Delsarte–Yudin bounds for 49 particles on the sphere S² with the logarithmic repulsion −ln r

N = 49 classical particles lie on the unit sphere in ℝ³, and r is the chord between two. The energy E sums −ln r over all 1176 pairs, and E₀ is its minimum.

Bounds are rounded outwards (lower ones down, upper ones up). Gaps come from the printed bounds, and shares of the gap are rounded so that they add up.

With t = x·y = 1 − r²/2, a pair has f(t) = −½ ln(2 − 2t). The zonal polynomials of S² are P₁ = t, P₂ = (3t² − 1)/2, P₃ = (5t³ − 3t)/2, P₄ = (35t⁴ − 30t² + 3)/8, P₅ = (63t⁵ − 70t³ + 15t)/8, P₆ = (231t⁶ − 315t⁴ + 105t² − 5)/16, P₇ = (429t⁷ − 693t⁵ + 315t³ − 35t)/16, … By the addition theorem, each structure factor S_k = 1 + (2/49) Σ_pairs P_k(t) is a sum of squares. For h = Σ c_k P_k,
E = 1200.5 c₀ − 24.5 h(1) + Σ_pairs (f − h) + 24.5 Σ_(k≥1) c_k S_k,
so E₀ ≥ 1200.5 c₀ − 24.5 h(1) if h ≤ f and c₁, c₂, … ≥ 0.

Where should h touch f? The uniform moments are ⟨t^j⟩ = 0, 1/3, 0, 1/5, 0, 1/7, 0, 1/9, 0, … If S₁ to S_m vanished, a particle's 48 partners would have Σ t^j = 49⟨t^j⟩ − 1 = −1, 46/3, −1, 44/5, −1, 6, −1, 40/9, −1, … up to j = m. Rule m, the Gauss or Radau quadrature for these sums, puts w partners at each root t of a polynomial. As f's derivatives are nonnegative, its Hermite interpolant there is an h ≤ f. Each has c_k ≥ 0, and proves E₀ ≥ 24.5 Σ w f. The last column is the rule's own 1 + Σ w P_(m+1)(t), which no real configuration can make negative. The table skips some m, and its entries are calculated from the unrounded t and w.
m | polynomial | t (w) | f(t) | lower bound | S_(m+1)
1 | 48t + 1 | −0.021 (48) | −0.3569 | −420 | −23
2 | (t + 1)(141t − 43) | −1 (11.98), 0.305 (36.02) | −0.6931, −0.1647 | −348.9 | −25
3 | 135t² + 6t − 43 | −0.587 (23.94), 0.543 (24.06) | −0.5775, 0.04451 | −312.6 | −17
4 | (t + 1)(215t² − 74t − 43) | −1 (5.31), −0.307 (24.51), 0.651 (18.18) | −0.6931, −0.4805, 0.1802 | −298.5 | −18
7 | 1155t⁴ + 140t³ − 930t² − 60t + 87 | −0.866 (8.23), −0.362 (15.45), 0.297 (15.52), 0.810 (8.79) | −0.6584, −0.5011, −0.1707, 0.4842 | −283.19 | −10
9 | 1512t⁵ + 315t⁴ − 1540t³ − 210t² + 300t + 15 | −0.911 (5.51), −0.562 (11.15), −0.049 (13.31), 0.469 (11.45), 0.844 (6.59) | −0.6704, −0.5695, −0.3705, −0.02965, 0.5821 | −281.227 | −7.0
10 | (t + 1)(627t⁵ − 105t⁴ − 570t³ + 70t² + 95t − 5) | −1 (1.26), −0.817 (7.28), −0.433 (11.12), 0.052 (12.1), 0.515 (10.15), 0.851 (6.09) | −0.6931, −0.6451, −0.5264, −0.3201, 0.01491, 0.6051 | −280.943 | −5.0
11 | 429t⁶ + 198t⁵ − 495t⁴ − 180t³ + 135t² + 30t − 5 | −0.941 (3.65), −0.704 (7.8), −0.326 (10.41), 0.117 (10.95), 0.538 (9.33), 0.854 (5.86) | −0.6783, −0.6130, −0.4877, −0.2842, 0.04003, 0.6151 | −280.847 | 0
The rule for m = 12 is the same. Rule 11 has S₁₃ = 12, S₁₄ = 1.7, S₁₅ = −4.6, S₁₆ = 1.0, S₁₇ = −0.60.

For an explicit h of degree 7, round the nodes to −0.9, −0.9, −0.4, −0.4, 0.3, 0.3, 0.8, 0.8 (doubled where h is tangent). Calculated unrounded and shown to 5 decimals, f's divided differences are
order 0: −0.6675, −0.6675, −0.51481, −0.51481, −0.16824, −0.16824, 0.45815, 0.45815
order 1: 0.26316, 0.30538, 0.35714, 0.49511, 0.71429, 1.25276, 2.5
order 2: 0.08445, 0.10352, 0.19709, 0.31312, 1.07695, 2.49447
order 3: 0.03815, 0.07797, 0.16575, 0.63653, 2.83504
order 4: 0.03319, 0.07315, 0.39232, 1.83209
order 5: 0.0333, 0.18775, 1.19981
order 6: 0.09085, 0.59533
order 7: 0.29675
h = −0.6675 + 0.26316(t + 0.9) + 0.08445(t + 0.9)² + 0.03815(t + 0.9)²(t + 0.4) + 0.03319(t + 0.9)²(t + 0.4)² + 0.0333(t + 0.9)²(t + 0.4)²(t − 0.3) + 0.09085(t + 0.9)²(t + 0.4)²(t − 0.3)² + 0.29675(t + 0.9)²(t + 0.4)²(t − 0.3)²(t − 0.8)
= −0.3486 + 0.50207t + 0.28889t² + 0.15533t³ − 0.10988t⁴ + 0.01914t⁵ + 0.44695t⁶ + 0.29675t⁷
= −0.21043 + 0.70239 P₁ + 0.34264 P₂ + 0.19654 P₃ + 0.11419 P₄ + 0.0633 P₅ + 0.03096 P₆ + 0.01107 P₇.
Here f − h = (t + 0.9)²(t + 0.4)²(t − 0.3)²(t − 0.8)² f⁽⁸⁾(ξ)/40320 ≥ 0, h(1) = 1.2507 and E₀ ≥ −283.3.

Rule 11 violates S₁₅ ≥ 0. Linear programs go further, with h ≤ f proved in interval arithmetic.
degree | k > 11 held at S_k ≈ 0 | nearest shells t (w) with w ≥ 0.01, uncertified | lower bound | next S_k ≤ −0.002 (k ≤ 32) | seconds
15 | 15 | 0.141 (10.11), 0.543 (9.12), 0.854 (5.83) | −280.836 | S₁₆ = −2.8 | 0.05
16 | 15, 16 | 0.159 (8.95), 0.545 (9.02), 0.854 (5.82) | −280.834 | S₁₇ = −4.6 | 0.06
17 | 15, 16, 17 | 0.279 (4.09), 0.555 (8.38), 0.855 (5.77) | −280.821 | S₁₈ = −2.3 | 0.06
18 | 15, 16, 17, 18 | 0.343 (3.25), 0.56 (7.93), 0.855 (5.75) | −280.819 | S₁₉ = −3.7 | 0.06
32 | 15, 16, 17, 18, 19, 20, 21, 29, 30, 31, 32 | 0.481 (5.33), 0.597 (4.42), 0.856 (5.68) | −280.807 | – | 0.1

The best of 1000 numerical descents has, numerically, the point group C3, 17 kinds of site and the Delaunay coordinations 5 (×12), 6 (×37), with t from −0.994 to 0.880. Its verified energy gives −280.807 ≤ E₀ ≤ −280.701. Random positions average −227.14, so the correlation energy (the amount that the upper bound saves) is 53.56. Relative to the correlation energy, the gap is 260% at degree 1, 127% at 2, 60% at 3, 33% at 4, 4.6% at 7, 0.98% at 9, 0.45% at 10, 0.27% at 11, 0.25% at 15, 0.25% at 16, 0.22% at 17, 0.22% at 18 and 0.20% at 32.

Of the remaining gap of 0.106, Σ (f − h) supplies 46.5% (all shares are uncertified, and from unrounded values). Here the trial's pairs are assigned to the relaxed optimum's nearest shell in t, for the first 7 of 12:
r | partners, relaxed | partners, trial | share of gap
0.537 | 5.68 | 5.76 | 33.6%
0.898 | 4.42 | 4.16 | 1.8%
1.019 | 5.33 | 5.76 | 0.2%
1.240 | 1.40 | 2.08 | under 0.1%
1.320 | 6.06 | 5.02 | under 0.1%
1.412 | 3.74 | 3.92 | under 0.1%
1.576 | 3.26 | 3.06 | under 0.1%
The S_k supply 53.5%, with 21.4% from those that the next table leaves out. Forbidding P_k at degree 32 adds the last column to the relative gap. A 0 means zero within the solvers' tolerance.
k | c_k | relaxed S_k | trial S_k | share of gap | loss
1 | 0.720 | 0 | 0 | 0% | 795%
2 | 0.368 | 0 | 2.1×10⁻⁵ | 0.2% | 221%
8 | 0.0214 | 0 | 0.022 | 11.2% | 3.5%
9 | 0.0111 | 0 | 0.025 | 6.6% | 1.7%
10 | 0.00464 | 0 | 0.040 | 4.4% | 0.68%
11 | 0.00159 | 0 | 0.13 | 4.7% | 0.16%
12 | 0 | 2.3 | 3.6 | 0% | 0
13 | 0 | 8.3 | 5.6 | 0% | 0
14 | 0 | 0.44 | 0.62 | 0% | 0
16 | 0.000510 | 0 | 0.42 | 5.0% | 0.025%

No slack term can exceed the gap, so a ground state has every r ≥ 0.28 (by interval bounds on the last f − h; the trial's least is 0.491) and S₁ ≤ 0.106/(24.5c₁) ≤ 0.0061, or |Σx| ≤ 0.55.